Raising a lower bound with T1 and T2 operators, a few at a time: two Si–H σ bonds of disilane with its Si2–H6, Si2–H7 and Si2–H8 bonds stretched to 2.55 Å

Disilane (H₆Si₂, SMILES [SiH3][SiH3], with its heavy atoms numbered from the left), with its Si2–H6, Si2–H7 and Si2–H8 bonds stretched from 1.47 to 2.55 Å. We keep 4 electrons in 4 localized RHF/6-31G* orbitals, and freeze the other 30. Filled in the mean field: 1 = σ(Si2–H6), 2 = σ(Si2–H8). Empty: 3 = σ*(Si2–H8), 4 = σ*(Si2–H6).

Let a_p and b_p remove an up and a down electron from orbital p, and E_pq = a_p†a_q + b_p†b_q. Then H = Σ h_pq E_pq + ½ Σ (pq|rs) (E_pq E_rs − δ_qr E_ps) is defined by these rounded integrals, with h_pq = h_qp and (pq|rs) = (qp|rs) = (rs|pq). Any others are set to zero. That can drop small repulsion integrals, apart from their mean field, which we add to h. With that and the rounding, this H is only a model of the active space. Energies are in millihartree.
h11 = −1113, h22 = −1113, h33 = −957, h44 = −957, h12 = −17, h13 = −6, h14 = −25, h23 = −25, h24 = −6, h34 = −21
(11|11) = 356, (11|22) = 197, (11|33) = 214, (11|44) = 360, (22|22) = 356, (22|33) = 360, (22|44) = 214, (33|33) = 390, (33|44) = 240, (44|44) = 390
(12|12) = 11, (13|13) = 9, (14|14) = 121, (23|23) = 121, (24|24) = 9, (34|34) = 14
(11|12) = −4, (11|13) = −13, (11|14) = −58, (11|23) = 43, (11|24) = 19, (11|34) = 5, (22|12) = −4, (22|13) = 19, (22|14) = 43, (22|23) = −58, (22|24) = −13, (22|34) = 5, (33|12) = −6, (33|13) = 17, (33|14) = 53, (33|23) = −49, (33|24) = −13, (33|34) = 3, (44|12) = −6, (44|13) = −13, (44|14) = −49, (44|23) = 53, (44|24) = 17, (44|34) = 3
(12|13) = 3, (12|14) = 18, (12|23) = 18, (12|24) = 3, (13|14) = 10, (13|23) = −13, (13|24) = 2, (13|34) = 8, (14|23) = 16, (14|24) = −13, (14|34) = −12, (23|24) = 10, (23|34) = −12, (24|34) = 8

E₀ is the lowest energy of this finite-basis H for 4 electrons with total spin 0. ⟨H⟩ is linear in the moments γ_pq = ⟨E_pq⟩ and Γ(pq|rs) = ⟨E_pq E_rs⟩ − δ_qr γ_ps, the spin-free one- and two-electron reduced density matrices (RDMs). As H is real, we can take the state to be real, with γ_pq = γ_qp and Γ(pq|rs) = Γ(rs|pq) = Γ(qp|sr). Minimizing ⟨H⟩ over all values of the moments that meet a chosen set of necessary conditions is a semidefinite program, and gives a lower bound (the variational 2-RDM method, or bootstrap).

Our operators are the excitations E_pq, the triplet excitations M_pq = √6 b_p†a_q, the singlet pairs S_pq = b_q a_p + b_p a_q, the triplet pairs T_pq = √6 a_q a_p, the hole pairs S† and T†, and c_p = √2 a_p and c†. The square roots only clear fractions. Averaging a state over all directions of its spin leaves γ and Γ unchanged, so we always do so, for trial states too. Then γ and Γ determine the averages of our operators' products, through ⟨a_p†a_q⟩ = γ_pq/2, ⟨a_p†b_r†b_s a_q⟩ = [2Γ(pq|rs) + Γ(ps|rq)]/6 and ⟨a_p†a_r†a_s a_q⟩ = [Γ(pq|rs) − Γ(ps|rq)]/6, and the same with a and b exchanged.

The N-representability conditions that we impose are:
- Sum rules, two for the number of electrons and one for the total spin: Σ γ_pp = 4, Σ_r Γ(pq|rr) = 3γ_pq and Σ_r Γ(pr|rq) = 0.
- The square O†O has ⟨O†O⟩ ≥ 0 for every real combination O of the operators in a chosen basis, so that their moment matrix ⟨A†B⟩ is positive semidefinite. It has a block for each type of operator, and the constant 1 counts as type E. Complete blocks give the P (S, T), Q (S†, T†) and G (E, M) conditions.

For a cubic operator O, the three-body terms cancel in the anticommutator {O†, O} = O†O + OO†, which we take as its square. So ⟨{O†, O}⟩ ≥ 0 is one more condition on the same moments (Erdahl). Cubic operators in the basis get blocks of their own, with entries ⟨{A†, B}⟩. The blocks Ec and Ma hold the products E_pq c_r (spin 1/2) and M_pq a_r (spin 3/2), and if complete they give the T2 condition. Sc and Ta hold S_pq c_r (spin 1/2) and T_pq a_r (spin 3/2), and give T1. Not all are independent, as S_pq c_r + S_qr c_p + S_rp c_q = 0.

This H is small enough to diagonalize, so we do that first. To make a trial state, we take the main kets of the exact lowest state, and optimize and round their amplitudes. This trial state, which we don't normalize, gives an upper bound. In its kets, pq creates the singlet pair a_p†b_q† + a_q†b_p†, and pp creates a_p†b_p†.
ψ = 1000|11 22⟩ − 273|11 33⟩ − 273|22 44⟩ + 69|33 44⟩ − 37|12 33⟩ − 37|12 44⟩ − 28|11 34⟩ − 28|22 34⟩ + 21|13 44⟩ + 21|24 33⟩ − 10|11 24⟩ − 10|13 22⟩ − 7|14 23⟩ + 6|11 23⟩ + 6|12 34⟩ + 6|14 22⟩ − 4|11 44⟩ − 4|22 33⟩ + 3|14 33⟩ + 3|23 44⟩
Its energy is U ≈ −3043.777, and its correlation energy, counted from its first ket, is 70. The orbitals hold 1.85, 1.85, 0.15 and 0.15 electrons. By the gap we mean U minus the lower bound, and by a gain or loss a rise or fall of the lower bound. We also use E₀ to judge our progress and decide when to stop.

We start with every linear and quadratic operator in the basis. The bound is then −3044.568.

At each step we look for single operators or small groups that would rule out the current minimizer, and shortlist them, mainly by cheap estimates that use ψ. We try each candidate by solving again, and keep the one that raises the bound most per operator. Those that we show or work through are picked afterwards: the winner, and a sample that favours large gains and violations. Choices are made before rounding, and ties or very near ties are broken arbitrarily. Gains, losses and computed bounds follow from the rounded gaps, so a very small gain or loss shows as zero. Moments, matrix entries, weights and other diagnostics are each rounded from unrounded values, so they can disagree in the last digits, or show as zero when small. Numbers are computed in floating point unless they are called proved. Proved bounds are rounded outwards, and the windows between them come from the printed numbers, as do percentages. By the minimizer we mean the optimal moments, taken near their analytic centre if they aren't unique.

The dual solution is a certificate: it writes ⟨H⟩ as the bound plus nonnegative terms, such as weighted squares. A term's slack is its value in ψ, so the slacks add up to the gap and show where the bound, or ψ, falls short. In a tight certificate, an operator's square can therefore have a large weight only if the operator nearly annihilates ψ. A certificate's split into squares isn't unique, so squares that we quote in different places can come from different splits.

Step 1. The gap is 0.791. We try 22 candidates, and show 7.
Terms with most slack, taking at most one from each block: the square of E14 + E23 + 0.3 E32 + 0.3 E41 + … with weight 80 has 0.18; the square of M11 + 0.99 M44 − 0.84 M14 + 0.84 M23 + … with weight 12 has 0.16; the square of S34 + 0.08 S13 + 0.08 S24 + 0.06 S12 + … with weight 11 has 0.15.
The off-diagonal moments that lower the minimizer's energy most, relative to ψ, are Γ(14|33) = −0.011 (−0.004 in ψ; coefficient 106 in ⟨H⟩, counting every term with this moment), Γ(23|44) = −0.011 (−0.004 in ψ; coefficient 106 in ⟨H⟩), Γ(14|23) = −0.053 (−0.036 in ψ; coefficient 32 in ⟨H⟩) and Γ(12|14) = −0.022 (−0.014 in ψ; coefficient 36 in ⟨H⟩).
Gains from some candidates: M12a4, M21a2, M21a4 and M41a4 → 0.058; M12a4, M41a4 and M42a3 → 0.067; M31a4, M32a3, M33a4 and M41a3 → 0.063; S11c3, S12c4, S22c4, S24c3 and S33c4 → 0.187; S11c4, S12c3, S13c2, S22c4 and S44c2 → 0.115; S11c4, S12c3, S13c4 and S22c4 → 0.085; S11c4, S13c2, S14c3, S33c2 and S44c2 → 0.111.
A larger group can help where its members can't. So when progress is slow, we may also add many of a block's operators at once, and repeatedly drop those that the certificate needs least. Of the groups along the way that are small enough for one step (never over 14) and keep over 15% of the gain that the pruning starts with, we take the one that gains most per operator. Blocks that are hardly violated or lack fewer than four operators are left out. A dash means that the operators added gain too little to be worth pruning, or that pruning left no such group.
block | lowest eigenvalue if complete | missing operators | gain from all | group left by pruning | its gain | per operator
Ec | −0.038 | 64 | 0.790 | – | – | –
Ma | −0.040 | 24 | 0.746 | M12a3, M12a4, M13a4, M21a3, M22a3, M22a4, M23a4, M31a2, M32a3, M41a2, M41a3, M42a3, M42a4, M43a4 | 0.633 | 0.045
Sc | −0.043 | 24 | 0.746 | S11c2, S11c3, S14c2, S22c1, S22c3, S22c4, S23c1, S23c4, S24c1, S24c3, S33c1, S33c4, S34c1, S44c3 | 0.621 | 0.044
We keep M12a3, M12a4, M13a4, M21a3, M22a3, M22a4, M23a4, M31a2, M32a3, M41a2, M41a3, M42a3, M42a4 and M43a4.

If a square averages to −v at the minimizer, forcing it up to zero should raise the bound by about kv²/2, where k is its stiffness. A new operator often gains more than that, since it allows other squares too. One extra solve gives the stiffness of every square: 1/k = gᵀ(∇²Φ)⁻¹g, where g is the gradient of that average with respect to the independent moments, and Φ = −μ Σ log det is the interior-point solver's barrier, summed over the blocks and scalar inequalities, at the central path's point with μ = gap/200.

Step 2. The gap is 0.158. We try 17 candidates, and show 8.
Slack in each block or other part of the certificate, leaving out any that rounds to zero: E 0.090, M 0.011, S 0.020, S† 0.023, Ma 0.014.
Terms with most slack: the square of E23 − 0.37 E22 − 0.36 E33 + 0.73 + … with weight 109 has 0.076; the square of S11† + 0.62 S22† + 0.27 S44† − 0.21 S23† + … with weight 34 has 0.016.
The minimizer has Γ(13|31) = −0.1342 (−0.1312 in ψ; coefficient 9 in ⟨H⟩) and Γ(13|42) = −0.0034 (−0.0017 in ψ; coefficient 4 in ⟨H⟩). For A = S13c2, B = S11c4 and C = S44c2,
⟨{A†, A}⟩ = 4 − 2γ11 − 2γ22 − 2γ33 + Γ(11|22) + 2Γ(11|33) + 2Γ(13|31) + Γ(22|33) = 0.0085
⟨{A†, B}⟩ = 2Γ(13|42) = −0.0067, ⟨{B†, B}⟩ = 8 − 8γ11 − 4γ44 + 4Γ(11|11) + 4Γ(11|44) = 0.0147
⟨{A†, C}⟩ = 4Γ(14|34) = 0.057, ⟨{B†, C}⟩ = −4Γ(12|14) = 0.056, ⟨{C†, C}⟩ = 8 − 4γ22 − 8γ44 + 4Γ(22|44) + 4Γ(44|44) = 1.07
So O = A + 0.7B − 0.1C has ⟨{O†, O}⟩ = −0.0022, against 0.0014 in ψ.
Adding S11c4, S13c2 and S44c2 would give the enlarged matrix the lowest eigenvalue −0.0016, whose eigenvector's square has stiffness 1500, which suggests a gain of 0.002. They gain 0.002, though none of them helps alone.
Other candidates:
add | lowest eigenvector of the enlarged matrix | eigenvalue −v | eigenvector's square in ψ | k | kv²/2 | gain
M21a2 | 0.7 M21a2 + 0.5 M42a3 + 0.3 M42a4 − 0.3 M22a4 + … | −0.0031 | 0.00032 | 2700 | 0.013 | 0.039
M31a3 | 0.7 M31a3 − 0.4 M42a4 − 0.3 M12a3 − 0.3 M43a4 + … | −0.0019 | 0.00028 | 19000 | 0.034 | 0.040
M31a4 | 0.7 M32a3 − 0.6 M31a4 + 0.3 M22a4 − 0.2 M42a4 + … | −0.0026 | 0.00008 | 3400 | 0.011 | 0.018
M32a4 | 0.6 M22a4 + 0.5 M32a3 − 0.5 M42a4 − 0.2 M32a4 + … | −0.0043 | 0.00018 | 2400 | 0.022 | 0.039
M33a4 | 0.7 M12a3 + 0.6 M33a4 + 0.2 M22a4 + 0.1 M42a4 + … | −0.0018 | 0.00007 | 3000 | 0.005 | 0.014
M41a4 | 0.7 M41a4 − 0.6 M42a3 + 0.2 M43a4 − 0.1 M12a4 + … | −0.0023 | 0.00008 | 2700 | 0.007 | 0.018
S22c3, S24c1, S33c1 | 0.8 S24c1 + 0.6 S22c3 − 0.07 S33c1 | −0.0012 | 0.0010 | 1500 | 0.001 | 0.001
We keep M31a3, which takes two electrons from σ(Si2–H6) and σ*(Si2–H8) and puts one into σ*(Si2–H8).

Step 3. The gap is 0.118. We try 17 candidates, and show 8.
The minimizer has Γ(11|33) = 0.271 (0.265 in ψ) and Γ(34|43) = −0.0035 (−0.0068 in ψ; coefficient 14 in ⟨H⟩). For A = M33a4, B = M12a3, C = M22a4 and D = M41a3,
⟨{A†, A}⟩ = 3γ33 − 3Γ(33|33) − Γ(33|44) − 2Γ(34|43) = 0.00429
⟨{A†, B}⟩ = Γ(12|43) + 2Γ(13|42) = 0.00068, ⟨{B†, B}⟩ = 3γ11 − 2Γ(11|22) − 2Γ(11|33) − Γ(12|21) − Γ(13|31) + Γ(22|33) − Γ(23|32) = 0.01123
⟨{A†, C}⟩ = −Γ(22|33) − 2Γ(23|32) = −0.00216, ⟨{B†, C}⟩ = −2Γ(12|43) − Γ(13|42) = −0.00988, ⟨{C†, C}⟩ = 3γ22 − 3Γ(22|22) − Γ(22|44) − 2Γ(24|42) = 0.0168
⟨{A†, D}⟩ = 3Γ(14|34) = 0.0417, ⟨{B†, D}⟩ = −3Γ(12|14) = 0.0431, ⟨{C†, D}⟩ = 0, ⟨{D†, D}⟩ = 3γ44 + Γ(11|33) − 2Γ(11|44) − Γ(13|31) − Γ(14|41) − 2Γ(33|44) − Γ(34|43) = 0.802
So O = A + 0.8B + 0.6C − 0.1D has ⟨{O†, O}⟩ = −0.00068, against 0.0012 in ψ.
Adding M33a4 would give eigenvalue −0.0011 and stiffness 7100, so we expect 0.004. It gains 0.010.
Other candidates:
add | eigenvector | −v | in ψ | k | kv²/2 | gain
M11a4 | 0.7 M11a4 − 0.6 M12a3 − 0.3 M31a3 + 0.1 M42a3 + … | −0.0014 | 0.00003 | 5100 | 0.005 | 0.010
M21a2 | 0.8 M21a2 + 0.5 M42a3 − 0.2 M22a4 + 0.1 M12a4 + … | −0.0019 | 0.00029 | 4300 | 0.008 | 0.019
M21a2, M32a4, M41a4 | 0.5 M42a3 + 0.5 M21a2 − 0.4 M41a4 − 0.3 M22a4 + … | −0.0031 | 0.00016 | 2600 | 0.012 | 0.048
M21a4 | 0.6 M21a4 + 0.4 M31a3 − 0.4 M43a4 − 0.3 M32a3 + … | −0.0014 | 0.00020 | 6100 | 0.006 | 0.017
M31a4 | 0.6 M32a3 − 0.5 M31a4 + 0.4 M22a4 + 0.3 M43a4 + … | −0.0018 | 0.00014 | 5900 | 0.010 | 0.022
M32a4 | 0.6 M22a4 + 0.5 M32a3 − 0.4 M42a4 − 0.1 M32a4 + … | −0.0020 | 0.00011 | 6200 | 0.012 | 0.025
S11c3, S24c3, S44c1 | 0.9 S24c3 + 0.4 S44c1 + 0.07 S11c3 | −0.00048 | 0.0010 | 4000 | <0.001 | 0.000
We keep M32a4, which takes two electrons from σ(Si2–H8) and σ*(Si2–H6) and puts one into σ*(Si2–H8).

Step 4. The gap is 0.093. We try 9 candidates, and show 5.
For A = M21a2, B = M22a3, C = M12a4 and D = M41a2,
⟨{A†, A}⟩ = 3γ22 − Γ(11|22) − 2Γ(12|21) − 3Γ(22|22) = 0.00371
⟨{A†, B}⟩ = 2Γ(12|23) + Γ(13|22) = −0.00505, ⟨{B†, B}⟩ = 3γ22 − 3Γ(22|22) − Γ(22|33) − 2Γ(23|32) = 0.0170
⟨{A†, C}⟩ = 3Γ(12|14) = −0.0420, ⟨{B†, C}⟩ = −2Γ(12|34) − Γ(14|32) = 0.0043, ⟨{C†, C}⟩ = 3γ11 − 2Γ(11|22) − 2Γ(11|44) − Γ(12|21) − Γ(14|41) + Γ(22|44) − Γ(24|42) = 0.794
⟨{A†, D}⟩ = 3γ24 − 2Γ(11|24) − Γ(12|41) − 3Γ(22|24) = 0.0581, ⟨{B†, D}⟩ = 2Γ(13|24) + Γ(14|23) = −0.030, ⟨{C†, D}⟩ = 3Γ(14|14) = −1.50, ⟨{D†, D}⟩ = 3γ44 + Γ(11|22) − 2Γ(11|44) − Γ(12|21) − Γ(14|41) − 2Γ(22|44) − Γ(24|42) = 5.16
So O = A + 0.3B + 0.07C + 0.01D has ⟨{O†, O}⟩ = −0.00020, against 0.00035 in ψ.
Adding M21a2 would give eigenvalue −0.0012 and stiffness 6700, so we expect 0.005. It gains 0.023.
Other candidates:
add | eigenvector | −v | in ψ | k | kv²/2 | gain
M11a4 | 0.6 M11a4 − 0.6 M12a3 − 0.4 M31a3 + 0.3 M22a4 + … | −0.00072 | 0.000046 | 7800 | 0.002 | 0.016
M21a4 | 0.7 M21a4 − 0.5 M43a4 − 0.4 M42a4 + 0.2 M31a3 + … | −0.00090 | 0.000065 | 4300 | 0.002 | 0.004
M33a4 | 0.7 M33a4 + 0.5 M12a3 + 0.3 M31a3 − 0.2 M43a4 + … | −0.0010 | 0.00013 | 5700 | 0.003 | 0.016
M41a4 | 0.7 M41a4 − 0.5 M42a3 + 0.4 M31a3 + 0.2 M12a3 + … | −0.00073 | 0.000049 | 8700 | 0.002 | 0.023
We keep M21a2, which takes two electrons from σ(Si2–H6) and σ(Si2–H8) and puts one into σ(Si2–H8). The new certificate has M21a2 in the square of M21a2 + 0.65 M42a4 − 0.5 M43a4 + 0.11 M12a4 + …, with weight 25, and its cross terms with M21a2 supply 17 of the coefficient 36 of Γ(12|14) in ⟨H⟩.

Step 5. The gap is 0.070. We try 5 candidates.
Slack by part: E 0.014, M 0.010, S 0.026, S† 0.005, Ma 0.015.
Terms with most slack: the square of S44 − 0.31 S33 + 0.27 S11 − 0.26 S14 + … with weight 40 has 0.015; the square of E23 − 0.74 E22 − 0.72 E33 + 1.47 + … with weight 30 has 0.014; the square of M11 + 0.98 M22 − 0.44 M13 − 0.36 M24 + … with weight 10 has 0.008.
add | eigenvector | −v | in ψ | k | kv²/2 | gain
M11a3, M31a4, M33a4 | 0.5 M11a3 − 0.4 M33a4 − 0.4 M31a4 − 0.4 M31a3 + … | −0.00057 | 0.00019 | 26000 | 0.004 | 0.015
M11a4 | 0.5 M22a4 + 0.5 M43a4 + 0.4 M11a4 − 0.3 M22a3 + … | −0.00018 | 0.000052 | 200000 | 0.003 | 0.009
M21a4 | 0.6 M21a4 − 0.6 M42a4 + 0.3 M31a3 − 0.2 M21a2 + … | −0.00041 | 0.000041 | 11000 | 0.001 | 0.002
M31a4 | 0.6 M21a2 − 0.5 M31a4 + 0.4 M43a4 − 0.3 M31a3 + … | −0.00033 | 0.000091 | 21000 | 0.001 | 0.003
M33a4 | 0.6 M33a4 − 0.5 M43a4 + 0.4 M22a3 + 0.4 M31a3 + … | −0.00028 | 0.000094 | 83000 | 0.003 | 0.009
We keep M11a4, which takes two electrons from σ(Si2–H6) and σ*(Si2–H6) and puts one into σ(Si2–H6). The new certificate has M11a4 in the square of M22a4 + 0.97 M43a4 − 0.83 M22a3 + 0.36 M11a4 − 0.16 M42a4 + …, with weight 48, and its cross terms with M11a4 supply 11 of the coefficient 36 of Γ(12|41) in ⟨H⟩.

Step 6. The gap is 0.061. We try 2 candidates.
Gains from some candidates: M21a4 → 0.003; M31a4 → 0.006.
We keep M31a4, which takes two electrons from σ(Si2–H6) and σ*(Si2–H6) and puts one into σ*(Si2–H8). Since M31a4 takes an electron from the nearly empty σ*(Si2–H6), and its adjoint puts an electron into the nearly full σ(Si2–H6), both nearly annihilate ψ, and its square averages to only 0.017 there. The new certificate has M31a4 in the square of M22a4 + 0.71 M12a3 − 0.57 M22a3 − 0.32 M31a4 + …, with weight 30, and its cross terms with M31a4 supply 19 of the coefficient 38 of Γ(13|22) in ⟨H⟩.

Step 7. The gap is 0.055. We try 1 candidate.
Gains from some candidates: M21a4 → 0.010.
We keep M21a4, which takes two electrons from σ(Si2–H6) and σ*(Si2–H6) and puts one into σ(Si2–H8). To see why M21a4 and M31a2 go together, note that M21a4|11 34⟩ = −M31a2|11 22⟩. These kets have amplitudes −28 and 1000 in ψ, so they cancel in M21a4 − 0.028 M31a2. Its square averages to 0.0075 in ψ, against 0.011 for M21a4 alone. The new certificate has M21a4 in the square of M21a4 − 0.72 M32a3 + 0.59 M21a2 − 0.58 M31a4 + …, with weight 18, and its cross terms with M21a4 supply 22 of the coefficient 38 of Γ(11|24) in ⟨H⟩.

With 20 operators added, the bound is −3043.822 and the gap is 0.045. We stop here, because little is left to gain in this way.

To judge what completing one block would gain, we can add up kv²/2 over the negative eigenvectors that it would have at the last minimizer:
block | lowest eigenvalue | Σ kv²/2 | gain
Ec | −0.0029 | 0.042 | 0.044
Ma | 0 | 0 | 0.000
Sc | 0 | 0 | 0.000
Ta | 0 | 0 | 0.000
Completing every cubic block would leave a gap of 0.001.

Call an orbital full if it holds over 1.5 electrons in ψ, empty if under 0.5, and otherwise half-full. This is what the bound loses when a whole class of operators is taken out of the basis, leaving aside the constant and any linear operators:
block | takes electrons from | puts them into | operators | loss
Ma | empty, full | full | 7 | 0.383
Ma | empty, empty | full | 2 | 0.032
Ma | full, full | full | 1 | 0.017
Ma | full, full | empty | 2 | 0.100
Ma | empty, full | empty | 7 | 0.308
Ma | empty, empty | empty | 1 | 0.061

The sum-of-squares certificate for the conditions that we chose, rounded to rational numbers and verified in exact arithmetic, proves E₀ ≥ −3043.822. These are some of its main squares:
weight | operator | slack
61 | S22† − 0.28 S23† + 0.26 S33† + 0.15 S12† + … | 0.002
61 | S11† − 0.28 S14† + 0.26 S44† + 0.16 S12† + … | 0.002
60 | M43a4 + 0.9 M22a4 − 0.71 M22a3 − 0.33 M42a4 + … | 0.008
35 | M32a3 − 0.75 M21a2 + 0.74 M42a4 − 0.64 M31a3 + … | 0.001
15 | M21a2 + 0.92 M42a4 + 0.67 M22a4 − 0.58 M31a3 + … | 0.003
13 | M21a4 − 0.95 M12a3 − 0.59 M31a4 + 0.52 M22a4 + … | 0.0005
Note that S22†|11 33⟩ = S33†|11 22⟩. These kets have amplitudes −273 and 1000 in ψ, so they cancel in S22† + 0.27 S33†. Its square averages to 0.0095 in ψ, against 0.28 for S22† alone.
Note that S11†|22 44⟩ = S44†|11 22⟩. These kets have amplitudes −273 and 1000 in ψ, so they cancel in S11† + 0.27 S44†. Its square averages to 0.0095 in ψ, against 0.28 for S11† alone.
Since M21a4 puts an electron into the nearly full σ(Si2–H8), and its adjoint puts an electron into the nearly full σ(Si2–H6), both nearly annihilate ψ, and its square averages to only 0.011 there.

With the trial state, we have proved −3043.822 ≤ E₀ ≤ −3043.776, a window of 0.046, or 0.066% of ψ's correlation energy. Our earlier diagonalization gave E₀ ≈ −3043.778, so the lower bound is off by 0.044 and the upper by 0.002.